Lower bounds from smaller clusters, for charges (−2, −3, +6, −1) of masses (5, 5, 1, 1)

Four point charges move in continuous three-dimensional space, with H = Σ pᵢ²/2mᵢ + Σᵢ<ⱼ qᵢqⱼ/rᵢⱼ and ħ = 1. Particles 1 to 4 have charges −2, −3, +6, −1 and masses 5, 5, 1, 1. E is the bottom of the spectrum, at zero total momentum. Labels such as 13 name groups of particles. Bound E by splitting H.

Bounds are rounded outwards (lower ones down, upper ones up). Gaps, and percentages of them, come from the printed numbers.

If H is split into pieces, E is at least the sum of their ground energies. An attraction −g/r with kinetic energy νk²/2, where the momentum k is conjugate to the separation, has the ground energy −g²/(2ν). An isolated pair has ν = 1/mᵢ + 1/mⱼ:
attracting pairs | g | ν | energy alone
13 | 12 | 1.2 | −60
23 | 18 | 1.2 | −135
34 | 6 | 2 | −9

Drop the repulsions (12, 14, 24) and divide each particle's kinetic energy equally among its attractions. Rounded down, the pairs get ν₁₃ = ν₂₃ = 8/15; ν₃₄ = 4/3, so E ≥ −½[144/(8/15) + 324/(8/15) + 36/(4/3)] = −452.25. Better, particle 3 gives 0.36 to 13 and 0.64 to 23. Then ν₁₃ = 0.56; ν₂₃ = 0.84; ν₃₄ = 1, and E ≥ −½[144/0.56 + 324/0.84 + 36/1] ≥ −339.43.

At zero total momentum p₁ can be eliminated, and any combination Σcₙpₙ with cⱼ − cᵢ = 1 (and c₁ = 0) is conjugate to the separation of i and j. A semidefinite program picks
k₁₃ = 0.55p₂ + p₃ + 0.4p₄, ν₁₃ = 0.801
k₂₃ = −0.39p₂ + 0.61p₃ − 0.08p₄, ν₂₃ = 1.028
k₃₄ = −0.01p₂ − 0.07p₃ + 0.93p₄, ν₃₄ = 1.21
To three decimals, Σνk² is 0.399p₂² + 1.189p₃² + 1.181p₄² + 0.394p₂·p₃ + 0.394p₂·p₄ + 0.383p₃·p₄, and twice the kinetic energy is 0.4p₂² + 1.2p₃² + 1.2p₄² + 0.4p₂·p₃ + 0.4p₂·p₄ + 0.4p₃·p₄. Unrounded, the latter minus the former is positive semidefinite. So E ≥ −½[144/0.801 + 324/1.028 + 36/1.21] ≥ −262.36.

A triple can also keep part of a repulsion. Each takes a positive part of the kinetic form, which fixes its three ν (rounded here, with their shares of the isolated values; the rest of each is spent in triples that lack that pair). Its energy is at least inf (hφ)/φ for its Hamiltonian h and any φ > 0 (Barta). Here log φ is a polynomial of 255 terms in compactified distances, and Bernstein expansions verify the infimum. With optimized shares:
123: potential −11.16/r₁₃ − 16.74/r₂₃ + 6/r₁₂, with ν₁₃ = 1.100 (92%), ν₂₃ = 1.114 (93%), ν₁₂ = 0.329 (82%). Its pair 23 alone would have −125.8, and the triple is above −156.481.
134: potential −0.84/r₁₃ − 2.52/r₃₄ + 2/r₁₄, with ν₁₃ = 0.08027 (6.7%), ν₃₄ = 0.68037 (34%), ν₁₄ = 0.53027 (44%). Its pair 34 alone would have −4.667, and the triple is above −4.726.
234: potential −1.26/r₂₃ − 3.48/r₃₄ + 3/r₂₄, with ν₂₃ = 0.08187 (6.8%), ν₃₄ = 0.60852 (30%), ν₂₄ = 0.48571 (40%). Its pair 34 alone would have −9.951, and the triple is above −10.070.
So E ≥ −156.481 − 4.726 − 10.070 ≥ −171.28.

From above, 200 correlated Gaussians give E ≤ −170.26, in ball arithmetic. Relative to that energy:
pieces | E ≥ | gap | seconds
pairs, equal shares | −452.25 | 166% | –
pairs, tuned shares | −339.43 | 99% | –
pairs, mixed momenta | −262.36 | 54% | 0.02
triples | −171.28 | 0.60% | 67
Thus −171.28 ≤ E ≤ −170.26, from the row for triples. Triples close 99% of the gap that pairs leave.

The rest is uncertified. The triples' own trial energies add up to −170.74, so up to about 53% of their gap comes from bounding them, and the rest from the splitting. With the repulsions dropped, the best triples would give about −253. In the Gaussian state the repulsion is 51.1 (12), 1.84 (14) and 2.78 (24), or 60% of the pairs' gap of 92.10. Each triple's mean in that state exceeds its bound. The last column is the loss, relative to |E|, of the best splitting without that triple and its copies.
triple | mean | excess, over all copies | loss without it
123 | −156.136 | 0.345 | 44%
134 | −4.419 | 0.307 | 2.0%
234 | −9.714 | 0.356 | 4.1%

The relaxations' optimal ⟨1/r⟩, beside the Gaussian state's:
pairs | coupling | pairs' optimum | triples' optimum | Gaussians
12 | +6 | dropped | 8.5 | 8.52
13 | −12 | 15.0 | 9.9 | 9.91
14 | +2 | dropped | 0.98 | 0.918
23 | −18 | 17.5 | 15 | 15.1
24 | +3 | dropped | 1.1 | 0.925
34 | −6 | 4.96 | 1.2 | 0.927